From DQ towards DQG, one inequality at a time: the pyrrolide ion (C₄H₄N⁻), (4e, 4o)

The model geometry is planar C2v, with these bond lengths in Å: C1–C2 1.40; C1–C4, C2–C3 1.38; C3–N, C4–N 1.35; C1–H1, C2–H2 1.09; C3–H3, C4–H4 1.09. Angles: C4–C1–C2 105°, H1–C1–C2 127°, H4–C4–C1 128°. H is the Coulomb Hamiltonian of 4 electrons in the 4 natural orbitals of a ¹A₁ CASSCF/cc-pVDZ solution, with 16 inner orbitals (9 a₁, 1 b₁, 6 b₂) kept full. This finite model is defined by its integrals in double precision, and its lower bounds say nothing about the continuum.

Orbitals (C2v labels; main atomic weights):
1 (a₂): π(C2–C3, C1–C4); C3/C4 2p 68%, C1/C2 2p 30%
2 (b₁): π(C–N); N 2p 61%, C3/C4 2p 26%
3 (b₁): π*(C–N); C3/C4 2p 52%, N 2p 37%
4 (a₂): π*(C–C); C1/C2 2p 61%, C3/C4 2p 31%

The determinant Φ with occupations |2200⟩ lies at −208.2218 hartree. E is H's lowest singlet eigenvalue, in millihartree (mEh) from there, and −E will be called the correlation energy. Starting from the DQ lower bound, how much does each short violated inequality of type G buy?

Energy bounds are rounded outwards (lower ones down, upper ones up). The gaps and percentages that follow come from the printed numbers.

⟨H⟩ is linear in the one- and two-electron density matrices (the moments), so its minimum under conditions that every state obeys is a lower bound, here certified in interval arithmetic. The minimizing moments are called the optimum. With annihilators a, occupations n = a†a and their total N, ⟨B†B⟩ ≥ 0 for any linear combination B of monomials aa (D), a†a† (Q) or a†a (G). The moments are spin-invariant, and obey the sum rules ⟨X(N − 4)⟩ = ⟨XS_z⟩ = 0 for X = 1 or a†a.

Full CI (12 ¹A₁ functions) gives a state Ψ with the leading weights |2200⟩ 0.955, |2020⟩ 0.019, |1111⟩ 0.012, |0202⟩ 0.010, |0220⟩ 0.0032, |2002⟩ 0.00063 and occupations 1.961, 1.948, 0.057, 0.034. Ψ proves E ≤ −37.247 and is numerically exact, so a lower bound's gap to that is its own slack. DQ gives E ≥ −95.6, a gap of 157% of the correlation energy, and DQG gives E ≥ −38.383 (3.0%, in 0.03 s). Each step below finds a few monomials that expose a violation in the last optimum, imposes the condition on all their combinations (a small block of its matrix), and minimizes again. Progress is given as a share of the way from DQ to DQG. Moments are uncertified, and those of the DQ optimum include the occupations 1.892, 1.891, 0.109, 0.108.

Step 1. The optimum violates G on orbitals 1 [π(C2–C3, C1–C4)] and 2 [π(C–N)]. Take B₁ = a†₂↓a₁↓ and B₂ = a†₁↑a₂↑.
rounded mean of | Ψ | DQ
B₁†B₁ = n₁↓(1−n₂↓) = n₁↓ − n₁↓n₂↓ | 0.023 | 0.000
B₂†B₂ = (1−n₁↑)n₂↑ = n₂↑ − n₁↑n₂↑ | 0.016 | 0.000
B₁†B₂ = a†₁↓a₂↓a†₁↑a₂↑ = a†₁↑a†₁↓a₂↓a₂↑ | 0.010 | 0.057
In the last column B₁ has a mean square of about zero, which by Cauchy–Schwarz leaves no room for such a cross term. For B = B₁ − B₂, ⟨B†B⟩ = 0.000 + 0.000 − 2×0.057 = −0.114, against 0.019 in Ψ. Then E ≥ −88.7, up by 6.9, and 12% of the way.

Step 2. The optimum violates G on orbitals 1 [π(C2–C3, C1–C4)], 2 [π(C–N)], 3 [π*(C–N)] and 4 [π*(C–C)]. Take B₁ = a†₃↑a₂↑, B₂ = a†₁↑a₄↑ and B₃ = a†₂↓a₃↓.
rounded mean of | Ψ | after step 1
B₁†B₁ = n₂↑(1−n₃↑) = n₂↑ − n₂↑n₃↑ | 0.968 | 0.947
B₂†B₂ = (1−n₁↑)n₄↑ = n₄↑ − n₁↑n₄↑ | 0.013 | 0.053
B₃†B₃ = (1−n₂↓)n₃↓ = n₃↓ − n₂↓n₃↓ | 0.022 | 0.053
B₁†B₂ = a†₂↑a₃↑a†₁↑a₄↑ = −a†₁↑a†₂↑a₄↑a₃↑ | 0.051 | 0.224
B₁†B₃ = a†₂↑a₃↑a†₂↓a₃↓ = a†₂↑a†₂↓a₃↓a₃↑ | −0.137 | −0.264
B₂†B₃ = a†₄↑a₁↑a†₂↓a₃↓ = −a†₂↓a†₄↑a₃↓a₁↑ | −0.012 | 0.000
For B = B₁ − 2B₂ + 2B₃, the last column gives ⟨B†B⟩ = 0.947 + 4×0.053 + 4×0.053 − 4×0.224 − 4×0.264 − 8×0.000 = −0.581, against 0.452 in Ψ. Then E ≥ −74.9, up by 13.8, and 36% of the way.

Step 3. The optimum violates G on orbitals 1 [π(C2–C3, C1–C4)], 2 [π(C–N)], 3 [π*(C–N)] and 4 [π*(C–C)]. Take B₁ = a†₄↓a₁↓, B₂ = a†₁↑a₄↑ and B₃ = a†₂↓a₃↓.
rounded mean of | Ψ | after step 2
B₁†B₁ = n₁↓(1−n₄↓) = n₁↓ − n₁↓n₄↓ | 0.977 | 0.929
B₂†B₂ = (1−n₁↑)n₄↑ = n₄↑ − n₁↑n₄↑ | 0.013 | 0.071
B₃†B₃ = (1−n₂↓)n₃↓ = n₃↓ − n₂↓n₃↓ | 0.022 | 0.054
B₁†B₂ = a†₁↓a₄↓a†₁↑a₄↑ = a†₁↑a†₁↓a₄↓a₄↑ | −0.101 | −0.197
B₁†B₃ = a†₁↓a₄↓a†₂↓a₃↓ = −a†₁↓a†₂↓a₄↓a₃↓ | 0.051 | 0.215
B₂†B₃ = a†₄↑a₁↑a†₂↓a₃↓ = −a†₂↓a†₄↑a₃↓a₁↑ | −0.012 | 0.009
For B = B₁ + 2B₂ − 2B₃, the last column gives ⟨B†B⟩ = 0.929 + 4×0.071 + 4×0.054 − 4×0.197 − 4×0.215 − 8×0.009 = −0.291, against 0.605 in Ψ. Then E ≥ −70.7, up by 4.2, and 44% of the way.

Step 4. The optimum violates G on orbitals 1 [π(C2–C3, C1–C4)], 2 [π(C–N)], 3 [π*(C–N)] and 4 [π*(C–C)]. Take B₁ = a†₃↓a₁↓, B₂ = a†₁↑a₃↑ and B₃ = a†₂↓a₄↓.
rounded mean of | Ψ | after step 3
B₁†B₁ = n₁↓(1−n₃↓) = n₁↓ − n₁↓n₃↓ | 0.961 | 0.935
B₂†B₂ = (1−n₁↑)n₃↑ = n₃↑ − n₁↑n₃↑ | 0.009 | 0.041
B₃†B₃ = (1−n₂↓)n₄↓ = n₄↓ − n₂↓n₄↓ | 0.007 | 0.041
B₁†B₂ = a†₁↓a₃↓a†₁↑a₃↑ = a†₁↑a†₁↓a₃↓a₃↑ | −0.056 | −0.152
B₁†B₃ = a†₁↓a₃↓a†₂↓a₄↓ = a†₁↓a†₂↓a₄↓a₃↓ | −0.051 | −0.192
B₂†B₃ = a†₃↑a₁↑a†₂↓a₄↓ = −a†₂↓a†₃↑a₄↓a₁↑ | 0.004 | −0.005
For B = B₁ + 2B₂ + 2B₃, the last column gives ⟨B†B⟩ = 0.935 + 4×0.041 + 4×0.041 − 4×0.152 − 4×0.192 − 8×0.005 = −0.153, against 0.629 in Ψ. Then E ≥ −68.4, up by 2.3, and 48% of the way.

Step 5. The optimum violates G on orbitals 1 [π(C2–C3, C1–C4)], 2 [π(C–N)], 3 [π*(C–N)] and 4 [π*(C–C)]. Take B₁ = a†₃↑a₁↑, B₂ = a†₃↓a₁↓ and B₃ = a†₂↑a₄↑.
rounded mean of | Ψ | after step 4
B₁†B₁ = n₁↑(1−n₃↑) = n₁↑ − n₁↑n₃↑ | 0.961 | 0.945
B₂†B₂ = n₁↓(1−n₃↓) = n₁↓ − n₁↓n₃↓ | 0.961 | 0.945
B₃†B₃ = (1−n₂↑)n₄↑ = n₄↑ − n₂↑n₄↑ | 0.007 | 0.043
B₁†B₂ = a†₁↑a₃↑a†₃↓a₁↓ = −a†₁↑a†₃↓a₃↑a₁↓ | 0.006 | 0.012
B₁†B₃ = a†₁↑a₃↑a†₂↑a₄↑ = a†₁↑a†₂↑a₄↑a₃↑ | −0.051 | −0.186
B₂†B₃ = a†₁↓a₃↓a†₂↑a₄↑ = a†₁↓a†₂↑a₄↑a₃↓ | −0.056 | −0.139
For B = B₁ + B₂ + 5B₃, the last column gives ⟨B†B⟩ = 0.945 + 0.945 + 25×0.043 + 2×0.012 − 10×0.186 − 10×0.139 = −0.261, against 1.039 in Ψ. Then E ≥ −67.5, up by 0.9, and 49% of the way.

Step 6. The optimum violates G on orbitals 1 [π(C2–C3, C1–C4)] and 2 [π(C–N)]. Take B₁ = a†₂↑a₂↓ and B₂ = a†₁↑a₁↓.
rounded mean of | Ψ | after step 5
B₁†B₁ = (1−n₂↑)n₂↓ = n₂↓ − n₂↑n₂↓ | 0.006 | 0.010
B₂†B₂ = (1−n₁↑)n₁↓ = n₁↓ − n₁↑n₁↓ | 0.006 | −0.002
B₁†B₂ = a†₂↓a₂↑a†₁↑a₁↓ = a†₁↑a†₂↓a₂↑a₁↓ | −0.001 | 0.014
The last column's −0.002 for B₂ is already impossible, and the cross term makes it worse. For B = B₁ − B₂, ⟨B†B⟩ = 0.010 − 0.002 − 2×0.014 = −0.020, against 0.014 in Ψ. Then E ≥ −67.4, up by 0.1, and 49% of the way.

Step 7. The optimum violates G on orbitals 1 [π(C2–C3, C1–C4)], 2 [π(C–N)] and 3 [π*(C–N)]. Take B₁ = a†₂↑a₃↓, B₂ = a†₂↑a₂↓ and B₃ = a†₁↑a₁↓.
rounded mean of | Ψ | after step 6
B₁†B₁ = (1−n₂↑)n₃↓ = n₃↓ − n₂↑n₃↓ | 0.023 | 0.047
B₂†B₂ = (1−n₂↑)n₂↓ = n₂↓ − n₂↑n₂↓ | 0.006 | 0.013
B₃†B₃ = (1−n₁↑)n₁↓ = n₁↓ − n₁↑n₁↓ | 0.006 | 0.006
B₁†B₂ = (1 − n₂↑)a†₃↓a₂↓ | 0.000 | 0.013
B₁†B₃ = a†₃↓a₂↑a†₁↑a₁↓ = a†₁↑a†₃↓a₂↑a₁↓ | 0.000 | −0.017
B₂†B₃ = a†₂↓a₂↑a†₁↑a₁↓ = a†₁↑a†₂↓a₂↑a₁↓ | −0.001 | 0.009
For B = B₁ − B₂ + 2B₃, the last column gives ⟨B†B⟩ = 0.047 + 0.013 + 4×0.006 − 2×0.013 − 4×0.017 − 4×0.009 = −0.046, against 0.057 in Ψ. Then E ≥ −67.2, up by 0.2, and 50% of the way.

Step 8. The optimum violates G on orbitals 1 [π(C2–C3, C1–C4)], 2 [π(C–N)], 3 [π*(C–N)] and 4 [π*(C–C)]. Take B₁ = a†₄↑a₃↑, B₂ = a†₁↑a₂↑ and B₃ = a†₁↓a₂↓.
rounded mean of | Ψ | after step 7
B₁†B₁ = n₃↑(1−n₄↑) = n₃↑ − n₃↑n₄↑ | 0.025 | 0.008
B₂†B₂ = (1−n₁↑)n₂↑ = n₂↑ − n₁↑n₂↑ | 0.016 | 0.006
B₃†B₃ = (1−n₁↓)n₂↓ = n₂↓ − n₁↓n₂↓ | 0.016 | 0.006
B₁†B₂ = a†₃↑a₄↑a†₁↑a₂↑ = a†₁↑a†₃↑a₄↑a₂↑ | −0.001 | −0.007
B₁†B₃ = a†₃↑a₄↑a†₁↓a₂↓ = a†₁↓a†₃↑a₄↑a₂↓ | −0.013 | −0.006
B₂†B₃ = a†₂↑a₁↑a†₁↓a₂↓ = −a†₁↓a†₂↑a₂↓a₁↑ | 0.001 | −0.008
For B = B₁ + B₂ + B₃, the last column gives ⟨B†B⟩ = 0.008 + 0.006 + 0.006 − 2×0.007 − 2×0.006 − 2×0.008 = −0.022, against 0.031 in Ψ. Then E ≥ −67.1, up by 0.1, and 50% of the way.

Step 9. The optimum violates G on orbitals 1 [π(C2–C3, C1–C4)], 2 [π(C–N)], 3 [π*(C–N)] and 4 [π*(C–C)]. Take B₁ = a†₄↑a₂↑, B₂ = a†₁↑a₃↑ and B₃ = a†₄↓a₃↓.
rounded mean of | Ψ | after step 8
B₁†B₁ = n₂↑(1−n₄↑) = n₂↑ − n₂↑n₄↑ | 0.964 | 0.937
B₂†B₂ = (1−n₁↑)n₃↑ = n₃↑ − n₁↑n₃↑ | 0.009 | 0.049
B₃†B₃ = n₃↓(1−n₄↓) = n₃↓ − n₃↓n₄↓ | 0.025 | 0.008
B₁†B₂ = a†₂↑a₄↑a†₁↑a₃↑ = a†₁↑a†₂↑a₄↑a₃↑ | −0.051 | −0.182
B₁†B₃ = a†₂↑a₄↑a†₄↓a₃↓ = −a†₂↑a†₄↓a₄↑a₃↓ | 0.000 | 0.011
B₂†B₃ = a†₃↑a₁↑a†₄↓a₃↓ = a†₃↑a†₄↓a₃↓a₁↑ | 0.000 | 0.015
For B = B₁ + 4B₂ − 5B₃, the last column gives ⟨B†B⟩ = 0.937 + 16×0.049 + 25×0.008 − 8×0.182 − 10×0.011 − 40×0.015 = −0.245, against 1.325 in Ψ. Then E ≥ −66.7, up by 0.4, and 51% of the way.

Step 10. The optimum violates G on orbitals 2 [π(C–N)], 3 [π*(C–N)] and 4 [π*(C–C)]. Take B₁ = a†₂↑a₃↓, B₂ = a†₄↑a₄↓ and B₃ = a†₃↑a₃↓.
rounded mean of | Ψ | after step 9
B₁†B₁ = (1−n₂↑)n₃↓ = n₃↓ − n₂↑n₃↓ | 0.0227 | 0.0474
B₂†B₂ = (1−n₄↑)n₄↓ = n₄↓ − n₄↑n₄↓ | 0.0058 | 0.0109
B₃†B₃ = (1−n₃↑)n₃↓ = n₃↓ − n₃↑n₃↓ | 0.0058 | 0.0056
B₁†B₂ = a†₃↓a₂↑a†₄↑a₄↓ = a†₃↓a†₄↑a₄↓a₂↑ | −0.0001 | −0.0116
B₁†B₃ = −n₃↓a†₃↑a₂↑ | −0.0001 | 0.0110
B₂†B₃ = a†₄↓a₄↑a†₃↑a₃↓ = a†₃↑a†₄↓a₄↑a₃↓ | −0.0007 | 0.0071
For B = B₁ + 2B₂ − 2B₃, the last column gives ⟨B†B⟩ = 0.0474 + 4×0.0109 + 4×0.0056 − 4×0.0116 − 4×0.0110 − 8×0.0071 = −0.0338, against 0.0747 in Ψ. Then E ≥ −66.6, up by 0.1, and 51% of the way.

Some later steps, taken in the same way:
step | type | the block's lowest eigenvalue | E ≥ | of the way | gap over −E
15 | G | −0.0015 | −65.9 | 52% | 77%
20 | G | −0.000082 | −65.9 | 52% | 77%

At step 10, withdrawing the block of step 1, 2, 3, 4, 5, 6, 7, 8, 9 or 10 would cost 1.7, 3.8, 1.3, 1.1, 1.3, under 0.1, 0.2, 0.1, 0.5 or 0.1 mEh. After step 20 the search finds nothing more to add. After step 20, the whole matrix still has an eigenvalue of −0.093 in G.